Counting the levels of the logarithmic potential for bottom–charm mesons

In the continuum in three dimensions, H = −0.4∇² + V(r), in GeV and GeV⁻¹, for a reduced mass of 1.25, with V(r) = 0.75 ln r. For E = 2.1, 1.9 and 1.6, limit the number N(ℓ) of levels below E with angular momentum ℓ, and the total Σ(2ℓ + 1)N(ℓ).

Limits and their constants are rounded outwards to the digits shown (lower ones down, upper ones up), before being turned into whole counts. The tables' limits and the percentages come from the printed numbers.

In t = ln r, N(ℓ) counts the levels of −d²/dt² − q below −λ², where λ = ℓ + ½ and q = r²(E − V)/0.4. At E = 2.1, q = 0.375r²(14 − 5 ln r), which peaks at r ≈ 10 and vanishes at 16.4. As q ≤ 93.27 ≤ 10.5², only ℓ ≤ 9 can count (Hardy). Each nodal interval needs its own share of ∫q₊^p dt, where q₊ = max(q, 0) (Bargmann for p = 1, otherwise Glaser–Martin–Grosse–Thirring):
∫q₊ dt ≈ 126.762, times 1/2, gives N ≤ 63.39/λ
∫q₊² dt ≈ 8034.4, times 3/16, gives N ≤ 1507/λ³
∫q₊⁴ dt ≈ 4.8413×10⁷, times 945/8192, gives N ≤ 5585000/λ⁷
∫√q₊ dt ≈ 19.956, times 2/π, gives N ≤ 12.71, as V is monotonic (Calogero–Cohn)
Solvable wells in t, with y ∝ r^b, give both limits. Morse's c + A(2y − y²) has ⌈(√A − √(λ² − c))/|b| − ½⌉ levels. Pöschl and Teller's c + Ay/(1 + y)² has ⌈(√(A + b²/4) − 2√(λ² − c))/b − ½⌉ levels. A negative count means none. Interval arithmetic proves:
(a) Aimed at ℓ = 0, y = (r/10)^(3/2) allows q ≥ −0.55 + 93(2y − y²), so N ≥ ⌈5.929 − 2√(λ² + 0.55)/3⌉.
(b) Aimed at ℓ = 6, y = (r/9)³ allows q ≤ 18.86 + 320y/(1 + y)², so N ≤ ⌈5.484 − 2√(λ² − 18.86)/3⌉ for λ² > 18.86.
(c) Aimed at ℓ = 0, y = r/9.2 allows q ≤ 95(2y − y²), so N ≤ ⌈9.247 − λ⌉.
The table has the three integral limits that depend on λ, which are to be rounded down, and the lettered ones, which are to be rounded up. Then come the range that all the limits prove, Calogero and Cohn's included, and the true N from a validated node count.
ℓ | p=1 | p=2 | p=4 | (a) | (b) | (c) | proved | N
0 | 126.8 | 12100 | 715000000 | 5.33 | none | 8.75 | 6–9 | 6
1 | 42.3 | 447 | 327000 | 4.81 | none | 7.75 | 5–8 | 5
2 | 25.4 | 96.5 | 9160 | 4.19 | none | 6.75 | 5–7 | 5
3 | 18.2 | 35.2 | 869 | 3.54 | none | 5.75 | 4–6 | 4
4 | 14.1 | 16.6 | 150 | 2.88 | 4.70 | 4.75 | 3–5 | 4
5 | 11.6 | 9.06 | 36.7 | 2.22 | 3.24 | 3.75 | 3–4 | 3
6 | 9.76 | 5.49 | 11.4 | 1.56 | 2.26 | 2.75 | 2–3 | 2
7 | 8.46 | 3.58 | 4.19 | 0.90 | 1.41 | 1.75 | 1–2 | 2
8 | 7.46 | 2.46 | 1.75 | 0.24 | 0.62 | 0.75 | 1 | 1
9 | 6.68 | 1.76 | 0.80 | −0.43 | −0.14 | −0.25 | 0 | 0
The total, 216, is bracketed by 6 + 15 + 25 + 28 + 27 + 33 + 26 + 15 + 17 = 192 and 9 + 24 + 35 + 42 + 45 + 44 + 39 + 30 + 17 = 285. For ℓ ≤ 9, Bargmann alone allows 1220, and all the integrals 526. Numerically, as λ rises from ½, N drops at λ ≈ 1.46, 3.05, 4.57, 6.06, 7.52 and 8.95. These have Σλ ≈ 31.61 and Σλ³ ≈ 1492, which are 50% and 99% of their Lieb–Thirring limits, 63.39 and 1507.

At E = 1.9, q = 4.75r² − 1.875r² ln r, which peaks at r ≈ 7.6 and vanishes at 12.6. As q ≤ 54.72 ≤ 7.5², only ℓ ≤ 6 can count. The integrals are about 74.365, 2765.1, 5734100 and 15.285, so N ≤ 37.19/λ, 518.5/λ³, 661500/λ⁷ and 9.74.
(a) Aimed at ℓ = 0, y = (r/7.6)^(3/2) allows q ≥ −0.33 + 54(2y − y²), so N ≥ ⌈4.398 − 2√(λ² + 0.33)/3⌉.
(b) Aimed at ℓ = 4, y = (r/6.7)³ allows q ≤ 9.7 + 200y/(1 + y)², so N ≤ ⌈4.241 − 2√(λ² − 9.7)/3⌉ for λ² > 9.7.
(c) Aimed at ℓ = 0, y = r/7.1 allows q ≤ 56(2y − y²), so N ≤ ⌈6.984 − λ⌉.
ℓ | p=1 | p=2 | p=4 | (a) | (b) | (c) | proved | N
0 | 74.4 | 4150 | 84700000 | 3.89 | none | 6.49 | 4–7 | 5
1 | 24.8 | 154 | 38800 | 3.32 | none | 5.49 | 4–6 | 4
2 | 14.9 | 33.2 | 1090 | 2.68 | none | 4.49 | 3–5 | 3
3 | 10.7 | 12.1 | 103 | 2.03 | 3.18 | 3.49 | 3–4 | 3
4 | 8.27 | 5.69 | 17.8 | 1.37 | 2.08 | 2.49 | 2–3 | 2
5 | 6.77 | 3.12 | 4.35 | 0.71 | 1.22 | 1.49 | 1–2 | 1
6 | 5.73 | 1.89 | 1.35 | 0.04 | 0.44 | 0.49 | 1 | 1
The total, 95, is bracketed by 4 + 12 + 15 + 21 + 18 + 11 + 13 = 94 and 7 + 18 + 25 + 28 + 27 + 22 + 13 = 140.

At E = 1.6, q = 4r² − 1.875r² ln r, which peaks at r ≈ 5.1 and vanishes at 8.44. As q ≤ 24.59 ≤ 5.5², only ℓ ≤ 4 can count. The integrals are about 33.414, 558.25, 233740 and 10.246, so N ≤ 16.71/λ, 104.7/λ³, 26970/λ⁷ and 6.53.
(a) Aimed at ℓ = 0, y = (r/5.1)^(3/2) allows q ≥ −0.13 + 24(2y − y²), so N ≥ ⌈2.765 − 2√(λ² + 0.13)/3⌉.
(b) Aimed at ℓ = 3, y = (r/4.6)⁴ allows q ≤ 8.71 + 76y/(1 + y)², so N ≤ ⌈1.737 − √(λ² − 8.71)/2⌉ for λ² > 8.71.
(c) Aimed at ℓ = 0, y = r/5.1 allows q ≤ 25(2y − y²), so N ≤ ⌈4.500 − λ⌉.
ℓ | p=1 | p=2 | p=4 | (a) | (b) | (c) | proved | N
0 | 33.5 | 838 | 3460000 | 2.35 | none | 4.00 | 3–4 | 3
1 | 11.2 | 31.1 | 1580 | 1.73 | none | 3.00 | 2–3 | 2
2 | 6.69 | 6.71 | 44.2 | 1.08 | none | 2.00 | 2 | 2
3 | 4.78 | 2.45 | 4.20 | 0.41 | 0.80 | 1.00 | 1 | 1
4 | 3.72 | 1.15 | 0.73 | −0.25 | 0.04 | 0.00 | 0 | 0
The total, 26, is bracketed by 3 + 6 + 10 + 7 = 26 and 4 + 9 + 10 + 7 = 30.